# Onsager's bound, improved by the squares of the random-phase approximation: one C–C π bond and one Li–C σ bond of vinyllithium with its Li–C2–C3–H5 dihedral at 50°

Vinyllithium (C₂H₃Li, SMILES [Li]C=C, with its heavy atoms numbered from the left), turned about its C2–C3 bond so that the dihedral Li–C2–C3–H5 is 50° (from 0°). Bond lengths in Å: Li–C2 1.88; C2–C3 1.33. We keep 4 electrons in 4 localized RHF/6-31G orbitals, and freeze the other 14. Filled in the mean field: 1 = σ(Li–C2), 2 = π(C2–C3). Empty: 3 = σ*(Li–C2), 4 = π*(C2–C3).

H = Σ h_pq E_pq + ½ Σ (pq|rs) (E_pq E_rs − δ_qr E_ps), where E_pq = a†_p↑ a_q↑ + a†_p↓ a_q↓. It is defined by these rounded integrals, in millihartree, with h_pq = h_qp and (pq|rs) = (qp|rs) = (rs|pq). Any others are zero.
h11 = −1626, h22 = −1420, h33 = −808, h44 = −1254, h12 = 50, h13 = 214, h14 = 5, h23 = −12, h24 = −174, h34 = 13
(11|11) = 573, (11|22) = 353, (11|33) = 331, (11|44) = 426, (22|22) = 420, (22|33) = 244, (22|44) = 443, (33|33) = 248, (33|44) = 273, (44|44) = 510
(12|12) = 21, (13|13) = 60, (14|14) = 37, (23|23) = 9, (24|24) = 127, (34|34) = 8
(11|12) = −3, (11|13) = −106, (11|14) = −4, (11|23) = 5, (11|24) = 107, (11|34) = 8, (22|12) = −6, (22|13) = −55, (22|14) = −2, (22|23) = 4, (22|24) = −14, (22|34) = −1, (33|12) = −3, (33|13) = −32, (33|14) = −4, (33|23) = 2, (33|24) = 47, (33|34) = 4, (44|12) = −6, (44|13) = −86, (44|14) = −3, (44|23) = 7, (44|24) = 28, (44|34) = 2
(12|13) = 3, (12|14) = 26, (12|23) = −1, (12|24) = −2, (12|34) = −8, (13|14) = 3, (13|23) = −2, (13|24) = −35, (13|34) = −3, (14|23) = −3, (14|24) = −4, (14|34) = −13, (23|24) = −1, (23|34) = 4, (24|34) = 8

Proved bounds are rounded outwards, the gaps between them come from the printed numbers, and a number after “at most” is rounded up. Means, estimates and other approximate numbers below are rounded one at a time, so a list of them can miss its exact total in the last digit, and one that shows as zero may just be small. The bounds and gains that are used to compare choices come from unrounded coefficients, so a proof with rounded ones can differ from them. Choices that are combined are tuned again together, so their gains do not simply add.

The aim is to bound the lowest energy E of 4 electrons from below, by writing H as nonnegative operators plus a one-electron operator. Write E12 for E_pq with p = 1 and q = 2, n1 = E11, T12 = E12 + E21 and |A|² = A†A.

## The repulsion as a sum of squares

Measure the densities from their mean-field values: δn1 = n1 − 2, δn2 = n2 − 2, δn3 = n3 and δn4 = n4. Let X_pq be δn_p for p = q and T_pq for p < q, and W = ½ Σ (pq|rs) X_pq X_rs, summed over p ≤ q and r ≤ s. Then H − W = Σ h_pq E_pq + J − S. Here J is the mean field's Hartree potential less its Hartree energy, and S = ½ Σ (pr|rq) E_pq is the self-interaction:
J = −3398 + 1852 n1 + 1546 n2 + 1150 n3 + 1738 n4 − 18 T12 − 322 T13 − 12 T14 + 18 T23 + 186 T24 + 14 T34
S = 345.5 n1 + 288.5 n2 + 162.5 n3 + 341 n4 − 7.5 T12 − 76 T13 − 6 T14 + 8.5 T23 + 22 T24 + 4 T34

Completing the square in each X in turn (a Cholesky factorization) writes W as a sum of squares of Hermitian operators, whose weights are all positive: δn1 287, δn2 101, δn3 24, δn4 15, T12 10, T13 10, T14 2.3, T23 4.0, T24 30, T34 0.92. Dropping W, as Onsager did, leaves
H ≥ −3398 − 119.5 n1 − 162.5 n2 + 179.5 n3 + 143 n4 + 39.5 T12 − 32 T13 − T14 − 2.5 T23 − 10 T24 + 23 T34
A one-electron operator is least when the lowest eigenvectors of its matrix are filled with two electrons each. Its eigenvalues, rounded down, are −186.8, −99.1, 132.6 and 193.6, so E ≥ −3398 − 2·186.8 − 2·99.1 = −3969.8. Here and below, weights and slacks are shown rounded, but the weights' signs and the bounds on the eigenvalues were checked in exact arithmetic.

## A trial state

H is small enough to diagonalize numerically, so we use the ground state and its energy to choose a short trial state, allowing up to seven configurations and 26 determinants in all. For an upper bound, mix these configurations, where |↑2↓0⟩ means a†_1↑ a†_2↑ a†_2↓ a†_3↓ acting on the vacuum, and so on:
φ1 = |2200⟩
φ2 = |2002⟩
φ3 = |0220⟩
φ4 = |↑↑↓↓⟩ + |↑↓↑↓⟩ − 2|↑↓↓↑⟩ − 2|↓↑↑↓⟩ + |↓↑↓↑⟩ + |↓↓↑↑⟩
φ5 = |0202⟩
φ6 = |0022⟩
φ7 = |↑2↓0⟩ − |↓2↑0⟩
The determinant |2200⟩ has the energy −2·1626 − 2·1420 + 573 + 420 + 4·353 − 2·21 = −3729. By the Slater–Condon rules, the lower triangle of ⟨φi|H + 3729|φj⟩ is
φ1: 0
φ2: 127, 682
φ3: 60, 0, 899
φ4: 210, 162, 162, 9036
φ5: 37, 21, 8, −48, 829
φ6: 0, 60, 127, 210, 9, 1439
φ7: −2, 0, 146, 360, −26, 0, 860
Take ψ = 50 φ1 − 9 φ2 − 3 φ3 − φ4 − 2 φ5 + φ6 + φ7. Then ⟨ψ|H + 3729|ψ⟩ = −82158 and ⟨ψ|ψ⟩ = 2609, so E ≤ −3729 − 82158/2609 ≤ −3760.4.

## Where the slack is

Dropping W treats every X as if it could stay at zero. But in |2200⟩ a transition density T_ia, from an orbital i to an emptier orbital a, has ⟨T_ia²⟩ = n_i − n_a, so the loss should be near ½ Σ (n_i − n_a)(ia|ia) = 60 + 37 + 9 + 127 = 233. The bounds are in fact about 209.4 apart, of which ⟨W⟩ in ψ is 178.6, and 30.8 is the one-electron operator's mean in ψ above its minimum.

## Squares that nearly vanish on the ground state

The de-excitation E_ia gives zero on the mean-field state, so a square built around it wastes little. With a little T_ia added, w E_ia + c T_ia = (w + c) E_ia + c E_ai has the form of an annihilation operator of the random-phase approximation. For any C = Σ c_pq X_pq and w > 0,
|w E_ia + C|²/w = w E_ai E_ia + ½ (T_ia C + C T_ia) + C²/w + ½ [E_ai − E_ia, C].
The two middle terms come out of W. The commutator is a one-electron operator, by [E_pq, E_rs] = δ_qr E_ps − δ_ps E_rq. The first term has to be paid for by the gap between the two orbitals' levels, which are the coefficients of n_i and n_a in the bound on H above. The operator E_ai E_ia is at most 2, and vanishes if a is empty or i is full, so for any split w = u + v with u, v ≥ 0,
2u (2 − n_i) + 2v n_a − w E_ai E_ia ≥ 0.
Subtracting this from H raises level i by 2u and lowers level a by 2v. For an estimate take C = c T_ia alone. It uses up the term ½ K T_ia² of W, where K = (ia|ia), when c + c²/w = K/2, and its commutator c (n_a − n_i) then gains c for each electron that i has more than a. The levels meet when 2w + 2c reaches their gap Δ, which gives c = KΔ/(2K + 2Δ).

| excitation i → a | K | Δ | c | w | estimated gain |
| --- | --- | --- | --- | --- | --- |
| 1 → 3 | 60 | 299 | 25 | 125 | 50 |
| 1 → 4 | 37 | 262.5 | 16 | 115 | 32 |
| 2 → 3 | 9 | 342 | 4.4 | 167 | 9 |
| 2 → 4 | 127 | 305.5 | 45 | 108 | 90 |

Excitations that share an orbital have to share its distance from the Fermi level, so begin with the best set that share none, leaving out any that gains under a tenth as much as the largest. That is 1 → 3 and 2 → 4, for an estimated gain of 140. Once T_ia² is used up, W can stay positive only if its other terms with T_ia go too. So each further X_pq enters C with about (ia|pq)/(1 + 2c/w), less whatever any other squares already take of that coupling. Since all the levels have to fit around one Fermi level, we take w and its split into u and v from a numerical optimization of every coefficient, and then tune them to suit this rule for C.

For 1 → 3 take u = 30 and v = 44:
120 − 60 n1 + 88 n3 − 74 E31E13 ≥ 0
|74 E13 + C13|²/74 ≥ 0, with C13 = 22 T13 − 59 δn1 − 36 δn2 − 17 δn3 − 53 δn4 + 2 T12 + 2 T14 − T23 − 8.9 T24 − T34
½ [E31 − E13, C13] = −22 n1 + 22 n3 + 0.5 T12 − 21 T13 + 0.5 T14 + T23 + T34

For 2 → 4 take u = 53 and v = 35:
212 − 106 n2 + 70 n4 − 88 E42E24 ≥ 0
|88 E24 + C24|²/88 ≥ 0, with C24 = 42.1 T24 + 47 δn1 − 12 δn2 + 22 δn3 + 8 δn4 − T12 − 10.6 T13 − 2 T14 − T23 + 4 T34
½ [E42 − E24, C24] = −42.1 n2 + 42.1 n4 + T12 − 0.5 T14 − 2 T23 − 10 T24 − 0.5 T34

Subtract all these nonnegative operators from H. An exact Cholesky factorization confirms that what remains of W is still a sum of squares. Its terms in the T_ia² are roughly
0.18 T13² + 18 T14² + 4.5 T23² + 0.19 T24²
Dropping it leaves
H ≥ −3730 − 37.5 n1 − 14.4 n2 + 69.5 n3 + 30.9 n4 + 38 T12 − 11 T13 − T14 − 1.5 T23 + 22.5 T34
Its eigenvalues, rounded down, are −66.2, 12.1, 21.4 and 81, so E ≥ −3730 − 2·66.2 + 2·12.1 = −3838.2.

The lower bound is at most 77.8 below the upper bound. Evaluating each nonnegative part in ψ shows where that slack lies.

| part | slack |
| --- | --- |
| the bound on E31E13 | 0.9 |
| the square for 1 → 3 | 8.5 |
| the bound on E42E24 | 5.9 |
| the square for 2 → 4 | 8.5 |
| what remains of W | 45.6 |
| the one-electron part | 8.3 |
| rounding of the total and of the rows above | 0.1 |

## What to add next

- A square for another excitation takes its exchange integral out of W, but competes for the same gaps.
- The bound on E_ai E_ia is loose when both electrons have moved from i to a. Squares of pair operators can put that slack to use. A plain square leaves a loss of K − 2c = K²/(K + Δ), which is roughly twice the pair's true correlation energy, so they should win back about half of that.
- Any sum q of the δn is an integer, so q(q + 1) ≥ 0 and q(q − 1) ≥ 0. Subtracting a multiple of the first spends some of W to lower those orbitals' levels, and of the second to raise them, which can leave more room for u and v.
- A leftover term in T_ia lets the one-electron part mix i and a without paying any repulsion. Centring the squares on another density adds that density's potential, which can cancel the term.

With every coefficient optimized numerically, the inequalities used so far would give about −3834.8. The table has a selection of candidates. The last column is how much each candidate would add to that, optimized in the same way (computed, not proved).

| candidate | evidence | gain |
| --- | --- | --- |
| a square for 1 → 4 | what remains of W's T14² term is 33 in ψ, and level 4 is now 68 above level 1 | 16.1 |
| a square for 2 → 3 | what remains of W's T23² term is 9 in ψ, and level 3 is now 84 above level 2 | 5.1 |
| pair squares for 1 → 3 | ½ K²/(K + Δ) ≈ 5.0 | 6.5 |
| pair squares for 2 → 4 | ½ K²/(K + Δ) ≈ 18.6 | 10.6 |
| a downward shift of levels 2 and 4 | now at −14 and 31 | 0.0 |
| an upward shift of levels 2 and 4 | now at −14 and 31 | 0.0 |
| new centres | T13 has the coefficient −11, and level 3 is now 107 above level 1 | 2.6 |

Go through the best candidates in order of gain, keeping each that still adds enough to those already kept, up to three now and two more in a second and last round. What counts as enough is set afresh in each round, from its best gain and the distance to the upper bound. Take a square for 1 → 4, pair squares for 2 → 4 and pair squares for 1 → 3, for a bound of about −3798.8.

After that the others would add: a square for 2 → 3, 4.6; a downward shift of levels 2 and 4, 0.0; an upward shift of levels 2 and 4, 0.0; new centres, 3.2.

Take a square for 2 → 3 as well, for a bound of about −3794.2.

## The improved proof

Start again from Onsager's form of H, with new weights and with operators D in place of the C. The weights are found as before, and the D follow the same rule as the C. With that rule and the rounding, the proof can fall short of the optimized bound.

With the pair operator P_p = a_p↓ a_p↑, the bound on E_ai E_ia still holds after subtracting 2u |P_i†|² + 2v |P_a|². Put in their place 2u |P_i† + t P_a†|² + 2v |P_a + t P_i|², which nearly vanish if −t is near the amplitude for moving the pair from i to a. Since 2 (P_a†P_i + P_i†P_a) = T_ia² − 2 E_ai E_ia + n_a − n_i, 2|P_i|² ≤ n_i and 2|P_a†|² ≤ 2 − n_a, that gives
2u (2 − n_i) + 2v n_a + ½ s (T_ia² + n_a − n_i) + u t² (2 − n_a) + v t² n_i − w E_ai E_ia ≥ 0,
where s = 2 (u + v) t and w = u + v + s. We round u t² and v t² up.

For 1 → 3 take u = 14, v = 32 and s = 25, so that t ≈ 0.27:
58.2 − 38.1 n1 + 75.4 n3 + 12.5 T13² − 71 E31E13 ≥ 0
|71 E13 + D13|²/71 ≥ 0, with D13 = 13.1 T13 − 67 δn1 − 43 δn2 − 18 δn3 − 61 δn4 + 2 T12 + 1.2 T14 − 1.4 T23 − 9 T24 − T34
½ [E31 − E13, D13] = −13.1 n1 + 13.1 n3 + 0.7 T12 − 24.5 T13 + 0.5 T14 + T23 + 0.6 T34

For 2 → 4 take u = 58, v = 17 and s = 35, so that t ≈ 0.23:
238.4 − 132.5 n2 + 48.3 n4 + 17.5 T24² − 110 E42E24 ≥ 0
|110 E24 + D24|²/110 ≥ 0, with D24 = 34 T24 + 56 δn1 − 15 δn2 + 26 δn3 + 8 δn4 − T12 − 13.9 T13 − 1.8 T14 − 0.8 T23 + 5 T34
½ [E42 − E24, D24] = −34 n2 + 34 n4 + 0.9 T12 − 0.5 T14 − 2.5 T23 − 11.5 T24 − 0.4 T34

For 1 → 4 take u = 23 and v = 0:
92 − 46 n1 − 23 E41E14 ≥ 0
|23 E14 + D14|²/23 ≥ 0, with D14 = 12 T14 − δn3 + 13 T12 + 0.4 T13 − 1.2 T23 − 0.4 T24 − 6 T34
½ [E41 − E14, D14] = −12 n1 + 12 n4 + 0.2 T12 + 3 T13 + 6.5 T24 + 0.2 T34

For 2 → 3 take u = 0 and v = 5:
10 n3 − 5 E32E23 ≥ 0
|5 E23 + D23|²/5 ≥ 0, with D23 = 2.7 T23 + δn1 + δn2 + δn3 + 2 δn4 − 0.1 T13 − 0.3 T14 + 2 T34
½ [E32 − E23, D23] = −2.7 n2 + 2.7 n3 + 0.05 T12 − T24

Subtract all these nonnegative operators from H. An exact Cholesky factorization confirms that what remains of W is still a sum of squares. Its terms in the T_ia² are roughly
0.22 T13² + 0.17 T14² + 0.25 T23² + 0.34 T24²
Dropping it leaves
H ≥ −3786.6 − 10.3 n1 + 6.7 n2 + 78.3 n3 + 48.7 n4 + 37.65 T12 − 10.5 T13 − T14 − T23 − 4 T24 + 22.6 T34
Its eigenvalues, rounded down, are −41, 35.5, 36.8 and 92, so E ≥ −3786.6 − 2·41 + 2·35.5 = −3797.6.

The lower bound is at most 37.2 below the upper bound. Evaluating each nonnegative part in ψ shows where that slack lies.

| part | slack |
| --- | --- |
| the bound on E31E13 | 4.4 |
| the square for 1 → 3 | 3.4 |
| the bound on E42E24 | 0.9 |
| the square for 2 → 4 | 2.6 |
| the bound on E41E14 | 0.7 |
| the square for 1 → 4 | 9.9 |
| the bound on E32E23 | 0.1 |
| the square for 2 → 3 | 2.9 |
| what remains of W | 4.9 |
| the one-electron part | 7.2 |
| rounding of the total and of the rows above | 0.2 |

## Result

So −3797.6 ≤ E ≤ −3760.4 is proved for this Hamiltonian. The window is 37.2 millihartree wide, against the 31.4 by which the upper bound lies below the mean-field determinant. Diagonalizing in floating point gives E ≈ −3761.8, which isn't part of the proof.

# The same method for 4 electrons in 4 orbitals of vinyllithium with its Li–C2–C3–H5 dihedral at 85°

Vinyllithium (C₂H₃Li, SMILES [Li]C=C, with its heavy atoms numbered from the left), turned about its C2–C3 bond so that the dihedral Li–C2–C3–H5 is 85° (from 0°). Bond lengths in Å: Li–C2 1.88; C2–C3 1.33. We keep 4 electrons in 4 localized RHF/6-31G orbitals, and freeze the other 14. Filled in the mean field: 1 = sp(Li) + sp(C2), 2 = π(C2–C3). Empty: 3 = σ*(Li–C2), 4 = π*(C2–C3).

H = Σ h_pq E_pq + ½ Σ (pq|rs) (E_pq E_rs − δ_qr E_ps), where E_pq = a†_p↑ a_q↑ + a†_p↓ a_q↓. It is defined by these rounded integrals, in millihartree, with h_pq = h_qp and (pq|rs) = (qp|rs) = (rs|pq). Any others are zero.
h11 = −1558, h22 = −1430, h33 = −793, h44 = −1245, h12 = 96, h13 = 203, h14 = 13, h23 = −28, h24 = −181, h34 = 21
(11|11) = 544, (11|22) = 357, (11|33) = 316, (11|44) = 408, (22|22) = 407, (22|33) = 242, (22|44) = 442, (33|33) = 245, (33|44) = 260, (44|44) = 512
(12|12) = 18, (13|13) = 55, (14|14) = 28, (23|23) = 9, (24|24) = 128, (34|34) = 10
(11|12) = −15, (11|13) = −92, (11|14) = −10, (11|23) = 12, (11|24) = 98, (11|34) = 16, (22|12) = −13, (22|13) = −58, (22|14) = −5, (22|23) = 9, (22|24) = 4, (33|12) = −9, (33|13) = −22, (33|14) = −8, (33|23) = 4, (33|24) = 43, (33|34) = 8, (44|12) = −14, (44|13) = −79, (44|14) = −6, (44|23) = 18, (44|24) = 11, (44|34) = 3
(12|13) = 5, (12|14) = 20, (12|23) = −4, (12|24) = −7, (12|34) = −8, (13|14) = 4, (13|23) = −6, (13|24) = −32, (13|34) = −7, (14|23) = −4, (14|24) = −12, (14|34) = −12, (23|24) = −1, (23|34) = 4, (24|34) = 18

The aim is to bound the lowest energy E of 4 electrons from below, by writing H as nonnegative operators plus a one-electron operator.

## The repulsion as a sum of squares

Measure the densities from their mean-field values: δn1 = n1 − 2, δn2 = n2 − 2, δn3 = n3 and δn4 = n4. Then H − W = Σ h_pq E_pq + J − S.
J = −3330 + 1802 n1 + 1528 n2 + 1116 n3 + 1700 n4 − 56 T12 − 300 T13 − 30 T14 + 42 T23 + 204 T24 + 32 T34
S = 322.5 n1 + 281 n2 + 159.5 n3 + 339 n4 − 23 T12 − 65 T13 − 15 T14 + 18 T23 + 19.5 T24 + 7 T34

Completing the square in each X in turn (a Cholesky factorization) writes W as a sum of squares of Hermitian operators, whose weights are all positive: δn1 272, δn2 86, δn3 27, δn4 14, T12 8.8, T13 10, T14 2.7, T23 2.9, T24 38, T34 1.2. Dropping W, as Onsager did, leaves
H ≥ −3330 − 78.5 n1 − 183 n2 + 163.5 n3 + 116 n4 + 63 T12 − 32 T13 − 2 T14 − 4 T23 + 3.5 T24 + 46 T34
Its eigenvalues, rounded down, are −212.9, −53.5, 89.6 and 194.6, so E ≥ −3330 − 2·212.9 − 2·53.5 = −3862.8.

## A trial state

H is small enough to diagonalize numerically, so we use the ground state and its energy to choose a short trial state, allowing up to seven configurations and 26 determinants in all. For an upper bound, mix these configurations, where |20↑↓⟩ means a†_1↑ a†_1↓ a†_3↑ a†_4↓ acting on the vacuum, and so on:
φ1 = |2200⟩
φ2 = |2002⟩
φ3 = |0220⟩
φ4 = |↑↑↓↓⟩ + |↑↓↑↓⟩ − 2|↑↓↓↑⟩ − 2|↓↑↑↓⟩ + |↓↑↓↑⟩ + |↓↓↑↑⟩
φ5 = |0202⟩
φ6 = |20↑↓⟩ − |20↓↑⟩
φ7 = |0022⟩
The determinant |2200⟩ has the energy −2·1558 − 2·1430 + 544 + 407 + 4·357 − 2·18 = −3633. By the Slater–Condon rules, the lower triangle of ⟨φi|H + 3633|φj⟩ is
φ1: 0
φ2: 128, 659
φ3: 55, 0, 789
φ4: 192, 144, 144, 8406
φ5: 28, 18, 10, −48, 714
φ6: −2, 104, 0, 384, 0, 1316
φ7: 0, 55, 128, 192, 9, −8, 1334
Take ψ = 50 φ1 − 9 φ2 − 3 φ3 − φ4 − 2 φ5 + φ6 + φ7. Then ⟨ψ|H + 3633|ψ⟩ = −83110 and ⟨ψ|ψ⟩ = 2609, so E ≤ −3633 − 83110/2609 ≤ −3664.8.

## Where the slack is

Dropping W treats every X as if it could stay at zero. But in |2200⟩ a transition density T_ia, from an orbital i to an emptier orbital a, has ⟨T_ia²⟩ = n_i − n_a, so the loss should be near ½ Σ (n_i − n_a)(ia|ia) = 55 + 28 + 9 + 128 = 220. The bounds are in fact about 198.0 apart, of which ⟨W⟩ in ψ is 164.8, and 33.1 is the one-electron operator's mean in ψ above its minimum. Rounding accounts for the remaining 0.1.

## Squares that nearly vanish on the ground state

| excitation i → a | K | Δ | c | w | estimated gain |
| --- | --- | --- | --- | --- | --- |
| 1 → 3 | 55 | 242 | 22.4 | 99 | 45 |
| 1 → 4 | 28 | 194.5 | 12 | 85 | 24 |
| 2 → 3 | 9 | 346.5 | 4.4 | 169 | 9 |
| 2 → 4 | 128 | 299 | 45 | 105 | 90 |

Excitations that share an orbital have to share its distance from the Fermi level, so begin with the best set that share none, leaving out any that gains under a tenth as much as the largest. That is 1 → 3 and 2 → 4, for an estimated gain of 135. Once T_ia² is used up, W can stay positive only if its other terms with T_ia go too. So each further X_pq enters C with about (ia|pq)/(1 + 2c/w), less whatever any other squares already take of that coupling.

For 1 → 3 take u = 5 and v = 30:
20 − 10 n1 + 60 n3 − 35 E31E13 ≥ 0
|35 E13 + C13|²/35 ≥ 0, with C13 = 17.3 T13 − 40 δn1 − 29 δn2 − 8 δn3 − 40 δn4 + 2 T12 + T14 − 3 T23 − 5.5 T24 − 2 T34
½ [E31 − E13, C13] = −17.3 n1 + 17.3 n3 + 1.5 T12 − 16 T13 + T14 + T23 + 0.5 T34

For 2 → 4 take u = 51 and v = 8:
204 − 102 n2 + 16 n4 − 59 E42E24 ≥ 0
|59 E24 + C24|²/59 ≥ 0, with C24 = 38 T24 + 37 δn1 − 2 δn2 + 18 δn3 − δn4 − 3 T12 − 9.2 T13 − 5 T14 − T23 + 8 T34
½ [E42 − E24, C24] = −38 n2 + 38 n4 + 2.5 T12 − 1.5 T14 − 4 T23 − 0.5 T24 − 0.5 T34

Subtract all these nonnegative operators from H. An exact Cholesky factorization confirms that what remains of W is still a sum of squares. Its terms in the T_ia² are roughly
0.21 T13² + 14 T14² + 4.2 T23² + 0.66 T24²
Dropping it leaves
H ≥ −3554 − 51.2 n1 − 43 n2 + 86.2 n3 + 62 n4 + 59 T12 − 16 T13 − 1.5 T14 − T23 + 4 T24 + 46 T34
Its eigenvalues, rounded down, are −106.9, 7.6, 30.4 and 122.7, so E ≥ −3554 − 2·106.9 + 2·7.6 = −3752.6.

The lower bound is at most 87.8 below the upper bound.

| part | slack |
| --- | --- |
| the bound on E31E13 | 0.4 |
| the square for 1 → 3 | 12.5 |
| the bound on E42E24 | 4.0 |
| the square for 2 → 4 | 14.8 |
| what remains of W | 37.4 |
| the one-electron part | 18.6 |
| rounding of the total and of the rows above | 0.1 |

## What to add next

With every coefficient optimized numerically, the inequalities used so far would give about −3748.8. The table has a selection of candidates. The last column is how much each candidate would add to that, optimized in the same way (computed, not proved).

| candidate | evidence | gain |
| --- | --- | --- |
| a square for 1 → 4 | what remains of W's T14² term is 24 in ψ, and level 4 is now 113 above level 1 | 13.9 |
| a square for 2 → 3 | what remains of W's T23² term is 8 in ψ, and level 3 is now 129 above level 2 | 4.8 |
| pair squares for 1 → 3 | ½ K²/(K + Δ) ≈ 5.1 | 9.3 |
| pair squares for 2 → 4 | ½ K²/(K + Δ) ≈ 19.2 | 12.5 |
| a downward shift of levels 2 and 4 | now at −43 and 62 | 0.0 |
| an upward shift of levels 2 and 4 | now at −43 and 62 | 0.0 |
| new centres | T13 has the coefficient −16, and level 3 is now 137 above level 1 | 11.4 |

Take a square for 1 → 4, pair squares for 2 → 4 and new centres, for a bound of about −3714.0.

After that the others would add: a square for 2 → 3, 3.4; pair squares for 1 → 3, 5.4; a downward shift of levels 2 and 4, 0.0; an upward shift of levels 2 and 4, 0.1.

Take pair squares for 1 → 3 as well, for a bound of about −3708.6.

## The improved proof

Start again from Onsager's form of H, with new weights and with operators D in place of the C.

For 1 → 3 take u = 0, v = 32 and s = 16, so that t ≈ 0.25:
−6 n1 + 72 n3 + 8 T13² − 48 E31E13 ≥ 0
|48 E13 + D13|²/48 ≥ 0, with D13 = 13.7 T13 − 50 δn1 − 37 δn2 − 10 δn3 − 50 δn4 + 2 T12 + 1.1 T14 − 4 T23 − 6.7 T24 − 3 T34
½ [E31 − E13, D13] = −13.7 n1 + 13.7 n3 + 2 T12 − 20 T13 + 1.5 T14 + T23 + 0.55 T34

For 2 → 4 take u = 54, v = 0 and s = 31, so that t ≈ 0.29:
225 − 123.5 n2 + 11 n4 + 15.5 T24² − 85 E42E24 ≥ 0
|85 E24 + D24|²/85 ≥ 0, with D24 = 33.8 T24 + 47 δn1 − 4 δn2 + 22 δn3 − 2 δn4 − 3 T12 − 11.9 T13 − 5.4 T14 − T23 + 9 T34
½ [E42 − E24, D24] = −33.8 n2 + 33.8 n4 + 2.7 T12 − 1.5 T14 − 4.5 T23 − T24 − 0.5 T34

For 1 → 4 take u = 14 and v = 0:
56 − 28 n1 − 14 E41E14 ≥ 0
|14 E14 + D14|²/14 ≥ 0, with D14 = 8.4 T14 − δn1 − 2 δn2 − 2 δn3 − 2 δn4 + 9 T12 + 0.3 T13 − 2 T23 − 0.9 T24 − 5 T34
½ [E41 − E14, D14] = −8.4 n1 + 8.4 n4 + 0.45 T12 + 2.5 T13 + 0.5 T14 + 4.5 T24 + 0.15 T34

To recentre, replace each X by X − x in the D and in what remains of W, and each E_ia in its square by E_ia − x_ia/2. These squares stay nonnegative, and the commutators don't change. The x are tuned numerically along with the weights, and x_ia tends to have the opposite sign to the leftover coefficient of T_ia:
−0.14 for δn1, −0.16 for δn2, 0.12 for δn3, 0.18 for δn4, −0.28 for T12, 0.08 for T13, 0.08 for T14, 0.04 for T23, 0.08 for T24, −0.28 for T34
The old squares minus the new ones is linear in the X, and joins the one-electron part. It is Σ (pq|rs) x_pq (X_rs − ½ x_rs) + ½ Σ (w − 2s) x_ia (T_ia − ½ x_ia). That comes to
56.7808 − 22.04 n1 − 7.22 n2 − 5.28 n3 − 6.6 n4 − 0.94 T12 + 8.42 T13 − 0.08 T14 + 0.08 T23 − 2.7 T24 − 1.22 T34

Subtract all these nonnegative operators from H. An exact Cholesky factorization confirms that what remains of W is still a sum of squares. Its terms in the T_ia² are roughly
0.22 T13² + 0.19 T14² + 3.9 T23² + 0.27 T24²
Dropping it leaves
H ≥ −3554.2192 − 44.44 n1 − 32.92 n2 + 72.52 n3 + 56.2 n4 + 56.91 T12 − 6.08 T13 − 2.58 T14 − 0.42 T23 − 2.7 T24 + 44.58 T34
Its eigenvalues, rounded down, are −96, 18.1, 19.1 and 110, so E ≥ −3554.2192 − 2·96 + 2·18.1 = −3710.0192.

The lower bound is at most 45.3 below the upper bound.

| part | slack |
| --- | --- |
| the bound on E31E13 | 2.4 |
| the square for 1 → 3 | 6.4 |
| the bound on E42E24 | 1.6 |
| the square for 2 → 4 | 4.8 |
| the bound on E41E14 | 0.4 |
| the square for 1 → 4 | 8.8 |
| what remains of W | 12.7 |
| the one-electron part | 8.1 |
| rounding of the total and of the rows above | 0.1 |

## Result

So, rounding outwards, −3710.1 ≤ E ≤ −3664.8 is proved for this Hamiltonian. The window is 45.3 millihartree wide, against the 31.8 by which the upper bound lies below the mean-field determinant. Diagonalizing in floating point gives E ≈ −3665.9, which isn't part of the proof.